30 electrons with spin and two valleys in a two-dimensional parabolic dot

N = 30 electrons with spin and two valleys have H = Σ½(pᵢ² + rᵢ²) + ΣV(rᵢⱼ) on ℝ², in oscillator units, with V = 10/r for each of 435 pair distances r. E is the ground-state energy.

Bounds are rounded outwards (lower ones down, upper ones up), and the constants in the tangent bound in the safe direction. Gaps come from the printed numbers.

Filling shells gives 4 × 1 + 8 × 2 + 12 × 3 + 6 × 4 = 80 for V = 0, of which 79 is internal. Keeping fractions x of the internal kinetic energy and y of the trap leaves 79√(xy).

Tangent: convexity in r² gives 1/r ≥ 3/(2 × 6.75) − r²/(2 × 6.75³). Over 435 pairs that uses 30 × 10/6.75³ ≤ 0.975462 of the trap, so E ≥ 1 + 79√0.024538 + 6525/6.75, at least 980.04.

Pairs: give them 0.9 of the kinetic energy and 0.99 of the trap, as 1.8p²/30 + 0.99r²/60 + 10/r each. Its levels are certified to be at least 2.2876 if even and 2.2889 if odd, and the Young diagram [4⁷,2] allows the most even pairs, (435 − 55)/2 = 190. So E ≥ 1 + 79√(0.1 × 0.01) + 190 × 2.2876 + 245 × 2.2889 ≥ 998.92. Giving them everything, as Hall and Post do, yields 1001.12, which is better.

Onsager: centre a countercharge 30 on the centre of mass, ρ = 0, with surface density ∝ √(8.95² − ρ²). In the plane its potential is at least 22.5π(1 − ρ²/160.205)/8.95, and its self-energy is 270π/8.95. Spreading each electron on a sphere of radius 8.95/√90 costs at most √90/8.95. As field energy is positive, ΣV + 0.98597 × ½Σρᵢ² ≥ 10 × (142.161 − 31.799) up to rounding, so E ≥ 1 + 79√0.01403 + 1103.620, at least 1113.97.

From above, average the C(16, 6) determinants of least quanta at internal frequency Ω. By relative quanta q, with 1/r in units of √(πΩ/2):
q | pairs | ⟨1/r⟩ | product
0 | 5325/64 | 1 | 83.203
1 | 4725/32 | 1/2 | 73.828
2 | 4815/64 | 1/2 | 37.617
3 | 1335/16 | 3/8 | 31.289
4 | 1755/64 | 3/8 | 10.283
5 | 525/32 | 5/16 | 5.127
6 | 105/64 | 5/16 | 0.513
The sum is 241.860, so the energy is 1 + 39.5(Ω + 1/Ω) + 3031.266√Ω, and Ω = 0.09 gives E ≤ 1352.83.

Relative to the shift 1352.83 − 80, the gaps are 29% for the tangent, 28% for pairs and 19% for Onsager, so 1113.97 ≤ E ≤ 1352.83.

For other N:
N | free | tangent point | tangent bound | radius | Onsager | Ω | upper
15 | 29 | 5.35 | 299.39 | 7.1 | 310.41 | 0.1 | 414.07
29 | 76 | 6.65 | 925.62 | 8.85 | 1047.73 | 0.09 | 1277.02
31 | 84 | 6.8 | 1036.58 | 9.05 | 1181.87 | 0.09 | 1430.38
60 | 220 | 8.45 | 3159.33 | 11.25 | 3827.80 | 0.08 | 4372.06